Cutting an 11-site piece of the triangular lattice into fragments: lower bounds in the extended Hubbard model

The sites, with one orbital each, lie on a triangular grid:

   1
 2   3   4       5
       6   7   8   9
            10  11

The 17 nearest-neighbour bonds are 1–2–3–4, 6–7–8–9, 10–11, 1–3, 3–6, 4–6, 4–7, 5–8, 5–9, 7–10, 8–10, 8–11 and 9–11. The Hamiltonian is H = −t Σ hᵢⱼ + U Σ nᵢ↑nᵢ↓ + V Σ (nᵢ − 1)(nⱼ − 1), where hᵢⱼ = Σσ (c†ᵢσ cⱼσ + h.c.) hops along a bond. Here t = 1, U = 12 and V = 2 on the bonds, so energies are in units of t.

We bound E₀, the lowest energy of this finite lattice model with 10 electrons, using interacting pieces of at most six sites.

Bounds are rounded outwards (lower ones down, upper ones up, after a tiny safety margin that can shift even round values). Gaps and percentages come from the printed numbers.

From above, the best determinant found, which breaks spin symmetry with |n↑ − n↓| up to 0.98, gives −4.555 and a Lanczos vector of spin 0 over 213,444 determinants gives E₀ ≤ −6.130, with a hopping energy of −8.89. For a lower bound, put xᵢ = nᵢ − 1 and qᵢ = xᵢ²/2. Since Σxᵢ = −1, the on-site terms equal 12Σqᵢ − 6, and any multiple μ(Σxᵢ + 1) can be subtracted. If H is cut into pieces, E₀ is at least the sum of their lowest eigenvalues, each taken over all electron numbers N and spins S (Anderson's bound).

Start with the bonds. Each term is shared equally among those of the 17 pieces that contain it. Here μ = −6. Like pieces share a row.

piece | how many | N, S | energy ≥
−h₁₂ + 6(q₁ + q₂) + 3(x₁ + x₂) + 2x₁x₂ | 1 | 1, 1/2 | −1.001
−h₁₃ + 6q₁ + 3q₃ + 3x₁ + (3/2)x₃ + 2x₁x₃ | 2 | 2, 0 | −1.264
−h₃₄ + 3q₃ + 4q₄ + (3/2)x₃ + 2x₄ + 2x₃x₄ | 5 | 2, 0 | −1.415
−h₄₆ + 4(q₄ + q₆) + 2(x₄ + x₆) + 2x₄x₆ | 3 | 2, 0 | −1.237
−h₅₈ + 6q₅ + 2.4q₈ + 3x₅ + 1.2x₈ + 2x₅x₈ | 1 | 2, 0 | −1.449
−h₅₉ + 6q₅ + 4q₉ + 3x₅ + 2x₉ + 2x₅x₉ | 1 | 2, 0 | −1.052
−h₇₈ + 3q₇ + 2.4q₈ + 1.5x₇ + 1.2x₈ + 2x₇x₈ | 1 | 2, 0 | −1.697
−h₈₉ + 2.4q₈ + 4q₉ + 1.2x₈ + 2x₉ + 2x₈x₉ | 3 | 2, 0 | −1.574

So E₀ ≥ −1.001 − 2×1.264 − 5×1.415 − 3×1.237 − 1.449 − 1.052 − 1.697 − 3×1.574 = −23.235. The pieces' ground states disagree: ⟨q₁⟩ is 0.158 in {1, 3} but 0.250 in {1, 2} (the symmetry-averaged trial state has 0.033). Moving a little of a term to the piece where it contributes the higher energy raises the sum.

The next table tunes the shares, then adds a free-electron piece that spans the whole graph (its minimum is −Σ|one-electron levels|), and then lets overlapping pieces trade terms Sᵢ·Sⱼ, xᵢxⱼ and longer hops that cancel in the sum. Each entry has its own tuned μ. A piece that lies inside a larger one is dropped.

pieces | how many | sites in each | equal | tuned | free piece | trades | gap/hopping energy | seconds
bonds | 17 | 2 | −23.21 | −22.41 | −13.95 | −13.95 | 88% | 1.2
stars (a site and its neighbours) | 4 | 4–6 | −7.63 | −6.78 | −6.78 | −6.68 | 6.2% | 9.1
connected triples | 26 | 3 | −14.39 | −10.01 | −9.83 | −9.56 | 39% | 7.1
triangles | 7 | 3 | −10.56 | −10.28 | −10.04 | −10.02 | 44% | 1.0
connected sets of four | 37 | 4 | −12.61 | −7.48 | −7.48 | −7.37 | 14% | 28
fused triangles (joined in pairs where they share a bond) | 5 | 3–4 | −8.26 | −7.60 | −7.60 | −7.54 | 16% | 1.5

For the stars, the three steps remove 57%, 0% and 7% of the equal shares' gap.

Here is a whole certificate on the stars, with the shares from the column “tuned” rounded. Here μ = −3.3, which leaves a constant of −2.7. A piece's slack is its mean in the trial state less its bound.

piece | copies | N, S | energy ≥ | slack
−(h₁₂ + h₁₃ + h₂₃) − 0.2(h₃₄ + h₃₆) − 0.05h₄₆ + 12(q₁ + q₂) + 8.1q₃ + 1.65(q₄ + q₆) + 3.3(x₁ + x₂) + 2.4x₃ + 0.65(x₄ + x₆) + 2(x₁x₂ + x₁x₃ + x₂x₃) + 1.1(x₃x₄ + x₃x₆) + 0.55x₄x₆ | 1 | 4, 0 | −0.786 | 0.159
−0.8(h₃₄ + h₃₆) − 0.95h₄₆ − 0.65(h₄₇ + h₆₇) + 3.9q₃ + 9.3(q₄ + q₆) + 3.05q₇ + 0.9x₃ + 2.3(x₄ + x₆) + 0.95x₇ + 0.9(x₃x₄ + x₃x₆) + 1.2x₄x₆ + 1.65(x₄x₇ + x₆x₇) | 1 | 4, 0 | −1.057 | 0.219
−0.35(h₄₇ + h₆₇ + h₇,₁₀) − 0.3h₇₈ + 1.05(q₄ + q₆) + 4.85q₇ + 0.55q₈ + 1.15q₁₀ + 0.35(x₄ + x₆) + 1.3x₇ + 0.25x₈ + 0.45x₁₀ + 0.25x₄x₆ + 0.35(x₄x₇ + x₆x₇) + 0.3x₇x₈ + 0.4x₇x₁₀ + 0.1x₈x₁₀ | 1 | 4, 1 | −0.511 | 0.210
−(h₅₈ + h₅₉ + h₈₉ + h₈,₁₀ + h₈,₁₁ + h₉,₁₁ + h₁₀,₁₁) − 0.7h₇₈ − 0.65h₇,₁₀ + 12(q₅ + q₉ + q₁₁) + 4.1q₇ + 11.45q₈ + 10.85q₁₀ + 3.3(x₅ + x₉ + x₁₁) + 1.05x₇ + 3.05x₈ + 2.85x₁₀ + 2(x₅x₈ + x₅x₉ + x₈x₉ + x₈x₁₁ + x₉x₁₁ + x₁₀x₁₁) + 1.7x₇x₈ + 1.6x₇x₁₀ + 1.9x₈x₁₀ | 1 | 6, 0 | −1.759 | 0.094

So E₀ ≥ −2.7 − 0.786 − 1.057 − 0.511 − 1.759 = −6.813. The slacks add up to 0.682, which is this certificate's gap up to rounding, and 32% of that lies in the piece on {3, 4, 6, 7}. The best entry in the table of all the cuts gives −6.68 ≤ E₀ ≤ −6.130.